The bottom of a frustrated band on an infinite decorated chain of three sites per cell

The operator cᵢ† puts a particle on site i. H is the sum of h over all shifts of the site numbers by multiples of 3. Enclose the lowest one-particle energy E₀ for
  (a) h = (c₁†c₂ − 2c₁†c₅ − c₂†c₃ + c₂†c₅ − 2c₃†c₆ + h.c.) + 2c₁†c₁ + 2c₂†c₂ + 2c₃†c₃
  (b) h = (−2c₁†c₂ − 2c₁†c₅ + c₂†c₃ + c₂†c₅ + c₃†c₆ + h.c.) + 2c₁†c₁ + 2c₂†c₂
  (c) h = (c₁†c₂ + c₁†c₅ + c₂†c₃ + c₂†c₅ + c₃†c₆ + h.c.)
  (d) h = (c₁†c₂ + c₁†c₅ + c₂†c₃ + 2c₂†c₅ − c₃†c₆ + h.c.) − c₁†c₁ + c₃†c₃

Bounds are rounded outwards (lower ones down, upper ones up). Percentages come from the rounded numbers as printed.

(a) For amplitudes that gain a phase z = exp(ik) per cell, H becomes
  [2, 1 − 2z, 0]
  [1 − 2z⁻¹, 2 + z + z⁻¹, −1]
  [0, −1, 2 − 2z − 2z⁻¹]
Making every hopping negative can only lower E₀, as replacing ψ by |ψ| shows. The least ratio Hψ/ψ of any positive ψ is then a lower bound (Barta). With all hoppings negative and z = 1, (2, 3, 3) goes to (−5, −9, −9), so E₀ ≥ −3.

With the true signs, and x = cos k in [−1, 1], the leading minors of H + 2.3 are
  4.3
  12.6x + 13.49 ≥ 0.89, least at x = −1
  −50.4x² + 0.22x + 53.707 ≥ 3.087, least at x = −1
The last is never negative and the others are positive, so by Sylvester's criterion E₀ ≥ −2.3. But det(H + 2.2) = −49.6x² + 1.52x + 48.888 is −2.232 at x = −1, so a level lies below −2.2.

Hence −2.3 ≤ E₀ ≤ −2.2, a gap of 2.4% of the upper bound's depth below the spectrum's mean (at 2). Numerically (uncertified) E₀ ≈ −2.2426, so the lower bound has 57% of the slack.

(b) Now H(z) is
  [2, −2 − 2z, 0]
  [−2 − 2z⁻¹, 2 + z + z⁻¹, 1]
  [0, 1, z + z⁻¹]
With all hoppings negative and z = 1, (5, 7, 5) goes to (−18, −25, −17), so E₀ ≥ −18/5 = −3.6.

With the true signs, the leading minors of H + 2.5 are
  4.5
  x + 12.25 ≥ 11.25, least at x = −1
  2x² + 27x + 26.125 ≥ 1.125, least at x = −1
So E₀ ≥ −2.5. But det(H + 2.4) = 1.6x² + 24.64x + 22.864 is −0.176 at x = −1, so a level lies below −2.4.

Hence −2.5 ≤ E₀ ≤ −2.4, a gap of 2.7% of the upper bound's depth below the spectrum's mean (at 4/3). Numerically E₀ ≈ −2.4142, so the lower bound has 86% of the slack.

(c) Now H(z) is
  [0, 1 + z, 0]
  [1 + z⁻¹, z + z⁻¹, 1]
  [0, 1, z + z⁻¹]
With all hoppings negative and z = 1, (4, 7, 4) goes to (−14, −26, −15), so E₀ ≥ −15/4 = −3.75.

With the true signs, the leading minors of H + 3 are
  3
  4x + 7 ≥ 3, least at x = −1
  8x² + 26x + 18 ≥ 0, least at x = −1
So E₀ ≥ −3. The determinant reaches 0. The bounds meet, so E₀ = −3.

(d) Now H(z) is
  [−1, 1 + z, 0]
  [1 + z⁻¹, 2z + 2z⁻¹, 1]
  [0, 1, 1 − z − z⁻¹]
With all hoppings negative and z = 1, (2, 4, 1) goes to (−10, −21, −5), so E₀ ≥ −21/4 = −5.25.

With the true signs, the leading minors of H + 4.2 are
  3.2
  10.8x + 11.44 ≥ 0.64, least at x = −1
  −21.6x² + 33.28x + 56.288 ≥ 1.408, least at x = −1
So E₀ ≥ −4.2. But det(H + 4.1) = −20.8x² + 31.62x + 51.521 is −0.899 at x = −1, so a level lies below −4.1.

Hence −4.2 ≤ E₀ ≤ −4.1, a gap of 2.4% of the upper bound's depth below the spectrum's mean (at 0). Numerically E₀ ≈ −4.1401, so the lower bound has 60% of the slack.